The equation of state of the Kondo lattice model on a two-dimensional net with triangles, four-rings and three sites per cell

Spin-½ electrons move on an infinite two-dimensional lattice with sites A, B and C in each cell. Each site i also has a localized spin ½, labelled i′. Each cell's bonds, with the far end's cell offset in brackets, are of four types:
  α: A–B
  β: A–C, B–C
  γ: A–B(1,0), B–A(1,1)
  δ: B–A(0,1)
Coordination numbers are 5 for A and B, and 2 for C.

  H = −Σ_bonds t T_ij + Σ_sites J_K S_i·S_i′,

with T_ij = Σ_σ (c†_iσ c_jσ + h.c.), n_i = n_i↑ + n_i↓ and S_i the spin at i. Here t = 1 and J_K = 0.5. Let e(n) be the ground-state energy per site at n electrons per site. What do bounds on it prove about the chemical potential, the charge gap at n = 1 and phase separation?

Bounds are rounded outwards (lower ones down, upper ones up), the lines' intercepts down and trial values Φ up. Percentages come from the printed numbers.

Lower bounds come from Anderson's argument. In a symmetry-averaged state equivalent terms have equal means, so one cell of H − μ Σ n_i has the same mean as any cluster operator h with the same total coefficient for each type of term. That mean is at least the lowest level of h over all particle numbers, or the sum of these if several clusters share h. The equivalent sites are A ~ B. The coefficients are optimized on the sites A00 B00 C00 (I) and A00 B10 A11 (II), and then on A00 B00 C00 B10 A11, there with T_ij and S_i·S_j allowed on further pairs, in 1 s a point. Sites are named by position, so B10 is site B of cell (1,0). Upper bounds are from mean-field states or strips in matrix-product states of bond dimension up to 64. The gap between the two is given relative to the energy that the upper bound gains over uncorrelated sites, filled at random so as to minimize just the on-site terms.

At n = 1, with sites numbered from 1 as listed, the coefficients on three sites, at μ = 0.61, round to
  h on I = −T_12 − 2(T_13 + T_23)/2 + 0.5 S_3·S_3′ − 2(n_1 + n_2)/2 − 0.61 n_3.
  h on II = −2 T_12 − T_23 + 0.02 S_1·S_1′ + 0.98 S_2·S_2′ + 0.32 n_1 + 0.54 n_2 − 0.08 n_3.
With 0, 1, 2, … electrons the lowest levels are about 0.00, −3.00, −5.768, −5.769, −5.769, −5.769, −5.22 on I; 0.00, −2.23, −3.740, −3.742, −3.735, −1.50, 1.56 on II. The proved minima give e ≥ [−5.7695 − 3.7422 + 0.61 × 3]/3 ≥ −2.561.

The table's other lower bounds, including all those on 5 sites, come from separate certificates that are not shown. Unless stated otherwise, what follows uses the better lower bound in each row. Each certificate holds at every density, as a line of slope μ below e(n).
n | lower bound, 3 sites | lower bound, 5 sites | upper bound | uncorrelated sites | gap | the better bound's line
1/3 | −1.530 | −1.491 | −1.061 | −0.125 | 46% | −0.064 − 4.283n
2/3 | −2.718 | −1.984 | −1.599 | −0.250 | 29% | −1.53 − 0.682n
1 | −2.561 | −2.112 | −1.607 | −0.375 | 41% | −2.123 + 0.011n
4/3 | −2.174 | −1.893 | −1.435 | −0.250 | 39% | −3.641 + 1.311n
5/3 | −1.363 | −1.339 | −0.937 | −0.125 | 50% | −7.718 + 3.827n
Exactly, e(0) = 0 and e(2) = 0.

Since e is convex, its slopes on either side of n lie between those of any chords to a lower and a higher density. The best chords give:
  n = 1/3: μ ≥ (−1.491 − 0)/(1/3) ≥ −4.48 and μ ≤ (−1.599 + 1.491)/(1/3) ≤ −0.32
  n = 2/3: μ ≥ (−1.984 + 1.061)/(1/3) ≥ −2.77 and μ ≤ (−1.435 + 1.984)/(2/3) ≤ 0.83
  n = 1: μ ≥ (−2.112 + 1.599)/(1/3) ≥ −1.54 and μ ≤ (−0.937 + 2.112)/(2/3) ≤ 1.77
  n = 4/3: μ ≥ (−1.893 + 1.599)/(2/3) ≥ −0.45 and μ ≤ (0 + 1.893)/(2/3) ≤ 2.84
  n = 5/3: μ ≥ (−1.339 + 1.607)/(2/3) ≥ 0.40 and μ ≤ (0 + 1.339)/(1/3) ≤ 4.02
The charge gap at n = 1, the jump of the slope, is at most 1.77 + 1.54 = 3.31. Chords cannot show that it is positive.

If two densities coexist, e is linear between them. That rules out these pairs, and any that enclose them:
  0 and 2/3: mixed with weights 1/2 and 1/2, they have energy at least −0.992, but e(1/3) ≤ −1.061;
  1/3 and 5/3: mixed with weights 1/2 and 1/2, they have energy at least −1.415, but e(1) ≤ −1.607;
  1 and 2: mixed with weights 1/3 and 2/3, they have energy at least −0.704, but e(5/3) ≤ −0.937.

At a given μ the density minimizes e − μn. A line a + sn and a trial value Φ of e − μn then require a + (s − μ)n ≤ Φ.
  At μ = −2.5 the state with n = 1/3 reaches −0.227, so n ≥ (−0.227 + 0.064)/(−4.283 + 2.5) ≥ 0.09 and n ≤ (−0.227 + 1.530)/(−0.682 + 2.5) ≤ 0.72.
  At μ = −1 the state with n = 2/3 reaches −0.932, so n ≥ (−0.932 + 0.064)/(−4.283 + 1) ≥ 0.26 and n ≤ (−0.932 + 3.641)/(1.311 + 1) ≤ 1.18.
  At μ = 0.5 the state with n = 1 reaches −2.107, so n ≥ (−2.107 + 1.530)/(−0.682 − 0.5) ≥ 0.48 and n ≤ (−2.107 + 7.718)/(3.827 − 0.5) ≤ 1.69.
  At μ = 2 the state with n = 5/3 reaches −4.270, so n ≥ (−4.270 + 2.123)/(0.011 − 2) ≥ 1.07 and n ≤ (−4.270 + 7.718)/(3.827 − 2) ≤ 1.89.